Testing second-order perturbation theory for a linear rotor in an axial field

(a) A linear rotor has H = L² + V with V = −2 cos²θ, in units of its rotational constant. E₀ is its lowest energy. Let C be the energy through second order in P = V. First order is too high and the second-order term is negative, which suggests E₀ ≥ C. Prove or refute this.
(b) As in (a), with V = −4 cos²θ.
(c) As in (a), with V = −6 cos²θ.

Bounds are rounded outwards (lower ones down, upper ones up), and in the proof C is rounded towards E₀. Gaps and percentages come from the rounded numbers as printed.

(a) The ground state has no node, so work among functions of θ alone. Here ∇²ψ = ψ″ + ψ′ cot θ, with weight sin θ. With c = cos θ ∈ [−1, 1], V = −2c².

Without P = −2c² the state is φ = 1, at energy 0. Averaging over the normalized measure, ⟨cⁿ⁺²⟩/⟨cⁿ⟩ = (n + 1)/(n + 3) and odd moments vanish, so ⟨c²⟩ = 1/3 and ⟨c⁴⟩ = 1/5. Then the first order is ⟨−2c²⟩ = −2/3. The correction gφ solves −∇²g = 2c² − 2/3, and matching powers gives g = c²/3. The second order is
  ⟨g(P + 2/3)⟩ = ⟨−2c⁴/3 + 2c²/9⟩ = −2/15 + 2/27 = −8/135
so C = −2/3 − 8/135 = −98/135 > −0.7260.

Take ψ = 1 + c²/3, so that ψ′ = −(2c/3) sin θ. Averaging over the normalized measure, ⟨cⁿ⁺²⟩/⟨cⁿ⟩ = (n + 1)/(n + 3) and odd moments vanish, so ⟨c²⟩ = 1/3, ⟨c⁴⟩ = 1/5 and ⟨c⁶⟩ = 1/7. Then
  norm = ⟨c⁴/9 + 2c²/3 + 1⟩ = 1/45 + 2/9 + 1 = 56/45
  kinetic = ⟨−4c⁴/9 + 4c²/9⟩ = −4/45 + 4/27 = 8/135
  potential = ⟨−2c⁶/9 − 4c⁴/3 − 2c²⟩ = −2/63 − 4/15 − 2/3 = −304/315
and E₀ ≤ (8/135 − 304/315)/(56/45) = −107/147 < −0.7278. That is less than C, so the claim is false.

A valid lower bound. For real W(θ), integrating ‖ψ′ + Wψ‖² by parts gives H = A†A + U, with A = d/dθ + W and U = V + div W − W², where div W = W′ + W cot θ. As A†A ≥ 0, E₀ ≥ inf U, and a number lies under U if the difference can be written with no negative term. With W = ac sin θ, U = a²c⁴ + (−a² + 3a − 2)c² − a, and inf U is largest near a = 0.684. For W = (2c/3) sin θ,
  div W = 2c² − 2/3 and W² = 4c²/9 − 4c⁴/9
  U = 4c⁴/9 − 4c²/9 − 2/3
  U + 7/9 = 4c⁴/9 − 4c²/9 + 1/9 = (4/9)(c² − 1/2)² ≥ 0
so E₀ ≥ −7/9 > −0.7778.

So −0.7778 ≤ E₀ ≤ −0.7278, a gap of 3.9% of the zero-point energy (1.27). Numerically (uncertified) E₀ ≈ −0.72939. On the same scale the lower bound misses it by 3.8%, and the upper by 0.13%. C ≈ −0.72593 lies above the numerical E₀ by 0.27% of that scale.

(b) With c = cos θ ∈ [−1, 1], V = −4c².

Without P = −4c² the state is φ = 1, at energy 0. Averaging over the normalized measure, ⟨cⁿ⁺²⟩/⟨cⁿ⟩ = (n + 1)/(n + 3) and odd moments vanish, so ⟨c²⟩ = 1/3 and ⟨c⁴⟩ = 1/5. Then the first order is ⟨−4c²⟩ = −4/3. The correction gφ solves −∇²g = 4c² − 4/3, and matching powers gives g = 2c²/3. The second order is
  ⟨g(P + 4/3)⟩ = ⟨−8c⁴/3 + 8c²/9⟩ = −8/15 + 8/27 = −32/135
so C = −4/3 − 32/135 = −212/135 > −1.5704.

Take ψ = 1 + c², so that ψ′ = −2c sin θ. Averaging over the normalized measure, ⟨cⁿ⁺²⟩/⟨cⁿ⟩ = (n + 1)/(n + 3) and odd moments vanish, so ⟨c²⟩ = 1/3, ⟨c⁴⟩ = 1/5 and ⟨c⁶⟩ = 1/7. Then
  norm = ⟨c⁴ + 2c² + 1⟩ = 1/5 + 2/3 + 1 = 28/15
  kinetic = ⟨−4c⁴ + 4c²⟩ = −4/5 + 4/3 = 8/15
  potential = ⟨−4c⁶ − 8c⁴ − 4c²⟩ = −4/7 − 8/5 − 4/3 = −368/105
and E₀ ≤ (8/15 − 368/105)/(28/15) = −78/49 < −1.5918. That is less than C, so the claim is false.

A valid lower bound. With W = (bc³ + ac) sin θ, U = b²c⁸ + (2ab − b²)c⁶ + (a² − 2ab + 5b)c⁴ + (−a² + 3a − 3b − 4)c² − a, and inf U is largest near a = 1.53 and b = −0.339. For W = (25c/16 − 3c³/8) sin θ,
  div W = −15c⁴/8 + 93c²/16 − 25/16 and W² = −9c⁸/64 + 21c⁶/16 − 925c⁴/256 + 625c²/256
  U = 9c⁸/64 − 21c⁶/16 + 445c⁴/256 − 161c²/256 − 25/16
  U + 49/30 = (c² − 1/4)²[(1 − c²)(141/128 − 9c²/64) + 7/1024] + 3c²/1024 + 383/245760 ≥ 0
so E₀ ≥ −49/30 > −1.6334.

So −1.6334 ≤ E₀ ≤ −1.5918, a gap of 1.7% of the zero-point energy (2.41). Numerically (uncertified) E₀ ≈ −1.59449. On the same scale the lower bound misses it by 1.6%, and the upper by 0.11%. C ≈ −1.57037 lies above the numerical E₀ by 1.0% of that scale.

(c) With c = cos θ ∈ [−1, 1], V = −6c².

Without P = −6c² the state is φ = 1, at energy 0. Averaging over the normalized measure, ⟨cⁿ⁺²⟩/⟨cⁿ⟩ = (n + 1)/(n + 3) and odd moments vanish, so ⟨c²⟩ = 1/3 and ⟨c⁴⟩ = 1/5. Then the first order is ⟨−6c²⟩ = −2. The correction gφ solves −∇²g = 6c² − 2, and matching powers gives g = c². The second order is
  ⟨g(P + 2)⟩ = ⟨−6c⁴ + 2c²⟩ = −6/5 + 2/3 = −8/15
so C = −2 − 8/15 = −38/15 > −2.534.

Take ψ = 1 + 2c², so that ψ′ = −4c sin θ. Averaging over the normalized measure, ⟨cⁿ⁺²⟩/⟨cⁿ⟩ = (n + 1)/(n + 3) and odd moments vanish, so ⟨c²⟩ = 1/3, ⟨c⁴⟩ = 1/5 and ⟨c⁶⟩ = 1/7. Then
  norm = ⟨4c⁴ + 4c² + 1⟩ = 4/5 + 4/3 + 1 = 47/15
  kinetic = ⟨−16c⁴ + 16c²⟩ = −16/5 + 16/3 = 32/15
  potential = ⟨−24c⁶ − 24c⁴ − 6c²⟩ = −24/7 − 24/5 − 2 = −358/35
and E₀ ≤ (32/15 − 358/35)/(47/15) = −850/329 < −2.583. That is less than C, so the claim is false.

A valid lower bound. With W = (bc³ + ac) sin θ, U = b²c⁸ + (2ab − b²)c⁶ + (a² − 2ab + 5b)c⁴ + (−a² + 3a − 3b − 6)c² − a, and inf U is largest near a = 2.29 and b = −0.629. For W = (9c/4 − 7c³/12) sin θ,
  div W = −35c⁴/12 + 17c²/2 − 9/4 and W² = −49c⁸/144 + 427c⁶/144 − 123c⁴/16 + 81c²/16
  U = 49c⁸/144 − 427c⁶/144 + 229c⁴/48 − 41c²/16 − 9/4
  U + 132/49 = (c² − 3/7)²[(1 − c²)(7/3 − 49c²/144) + 1/12] ≥ 0
so E₀ ≥ −132/49 > −2.694.

So −2.694 ≤ E₀ ≤ −2.583, a gap of 3.3% of the zero-point energy (3.40). Numerically (uncertified) E₀ ≈ −2.5997. On the same scale the lower bound misses it by 2.8%, and the upper by 0.49%. C ≈ −2.5333 lies above the numerical E₀ by 2.0% of that scale.